An electron in a layer with image forces and an electric field: local-energy bounds

In effective atomic units, H = −½ d²/dz² + 0.25/z + 0.02z acts in the 1D continuum region 0 < z < 10, with ψ = 0 on both walls. The 1/z term is the repulsion from an image charge. The electric force is 0.02, towards the left wall. Bound E, the lowest level, from both sides.

Bounds, including intermediate ones, are rounded outwards (lower ones down, upper ones up). Gaps and shortfalls come from the printed numbers.

Since 0.25/z + 0.02z ≥ 0.141, and the lowest level without it is at least 0.04934, E ≥ 0.1903.

Put z = 10x and write ψ = f(x). On 0 < x < 1,
  Hf = [−x f″ + (5 + 40x²)f]/(200x).
The boundary conditions are f(0) = 0 and f(1) = 0. If f > 0 inside, E lies between the extremes of the local energy e = Hf/f (Barta). For e to stay finite, f needs f″(0) = 5f′(0) and f″(1) = 0.

For f = a₀ + a₁x + a₂x² + a₃x³ + a₄x⁴ that means a₀ = 0, 5a₁ − 2a₂ = 0, a₀ + a₁ + a₂ + a₃ + a₄ = 0 and a₂ + 3a₃ + 6a₄ = 0, so f = 6x + 15x² − 37x³ + 16x⁴ = x(1 − x)(6 + 21x − 16x²). Then e = (297 + 160x + 840x² − 640x³)/(1200 + 4200x − 3200x²), which is least near x = 0.26 and greatest at x = 1, so 0.185 ≤ E ≤ 657/2200.

Degree 6 allows:
  f = x(1 − x)(2 + 7x − 3x² − 8x³ + 5x⁴) = 2x + 5x² − 10x³ − 5x⁴ + 13x⁵ − 5x⁶,
  f′ = 2 + 10x − 30x² − 20x³ + 65x⁴ − 30x⁵,
  f″ = 10 − 60x − 60x² + 260x³ − 150x⁴,
  200x·Hf = 85x² + 90x³ − 85x⁴ − 185x⁵ − 225x⁶ + 520x⁷ − 200x⁸,
  e = (17 + 35x + 18x² − 19x³ − 64x⁴ + 40x⁵)/(80 + 280x − 120x² − 320x³ + 200x⁴).
Expand both polynomials in x^j(1 − x)^(5 − j):
j | numerator | denominator | ratio
0 | 17 | 80 | 0.2125
1 | 120 | 680 | 0.1765
2 | 328 | 1800 | 0.1822
3 | 415 | 1800 | 0.2306
4 | 177 | 720 | 0.2458
5 | 27 | 120 | 0.2250
The denominators are positive, so f has no other zero and e is a weighted mean of the ratios. Rows 1 and 4, rounded outwards, prove 0.1764 ≤ E ≤ 0.2459. Subdivision sharpens that to 0.1898 ≤ E ≤ 0.2331, with e least near x = 0.20.

Degree 10 does better:
  f = x(1 − x)(10 + 35x − 14x² − 87x³ + 39x⁴ + 142x⁵ − 193x⁶ + 97x⁷ − 18x⁸) = 10x + 25x² − 49x³ − 73x⁴ + 126x⁵ + 103x⁶ − 335x⁷ + 290x⁸ − 115x⁹ + 18x¹⁰,
  f′ = 10 + 50x − 147x² − 292x³ + 630x⁴ + 618x⁵ − 2345x⁶ + 2320x⁷ − 1035x⁸ + 180x⁹,
  f″ = 50 − 294x − 876x² + 2520x³ + 3090x⁴ − 14070x⁵ + 16240x⁶ − 8280x⁷ + 1620x⁸,
  200x·Hf = 419x² + 1031x³ − 1885x⁴ − 4420x⁵ + 11665x⁶ − 12875x⁷ + 13850x⁸ − 15595x⁹ + 11690x¹⁰ − 4600x¹¹ + 720x¹²,
  e = (419 + 1450x − 435x² − 4855x³ + 6810x⁴ − 6065x⁵ + 7785x⁶ − 7810x⁷ + 3880x⁸ − 720x⁹)/(2000 + 7000x − 2800x² − 17400x³ + 7800x⁴ + 28400x⁵ − 38600x⁶ + 19400x⁷ − 3600x⁸).
Expand both polynomials in x^j(1 − x)^(9 − j):
j | numerator | denominator | ratio
0 | 419 | 2000 | 0.20950
1 | 5221 | 25000 | 0.20884
2 | 26249 | 125200 | 0.20966
3 | 67896 | 327000 | 0.20763
4 | 102539 | 488600 | 0.20986
5 | 94229 | 450400 | 0.20921
6 | 55696 | 267000 | 0.20860
7 | 20979 | 100200 | 0.20937
8 | 4601 | 22000 | 0.20914
9 | 459 | 2200 | 0.20864
Rows 3 and 4, rounded outwards, prove 0.20763 ≤ E ≤ 0.20987. Subdivision sharpens that to 0.20863 ≤ E ≤ 0.20950, with e least at x = 1.

The next level is Δ ≈ 0.165 higher. Polynomials fitted to flatten e about a numerical solution's energy, checked exactly, give:
degree | lower | upper | gap/Δ | seconds
6 | 0.194 | 0.224 | 0.18 | 0.009
8 | 0.2075 | 0.2105 | 0.018 | 0.01
10 | 0.208994 | 0.209050 | 3.4e-4 | 0.01
12 | 0.2090194 | 0.2090240 | 2.8e-5 | 0.02
15 | 0.209021714 | 0.209021730 | 9.7e-8 | 0.03

At E ≈ 0.2090 the eigenfunction's series begins x + 2.5x² − 4.88x³ − 7.41x⁴ + 13.4x⁵, and f/10 begins x + 2.5x² − 4.9x³ − 7.3x⁴ + 12.6x⁵. The printed f of degree 10 has ⟨z⟩ ≈ 4.842, against 4.841 for the eigenfunction (both uncertified). Its bounds are 0.0053 Δ apart, while its mean energy is only 6.2e-8 Δ above E (from unrounded values). The comparison bound falls short of the best upper bound by 0.11 Δ (potential's minimum).

The lowest level of H + gz is concave in g, with slope ⟨z⟩. Local-energy bounds put it above 0.20950567 at g = 0.0001, above 0.20853741 at g = −0.0001 and below 0.20902173 at g = 0. The two chords give 4.8394 ≤ ⟨z⟩ ≤ 4.8432.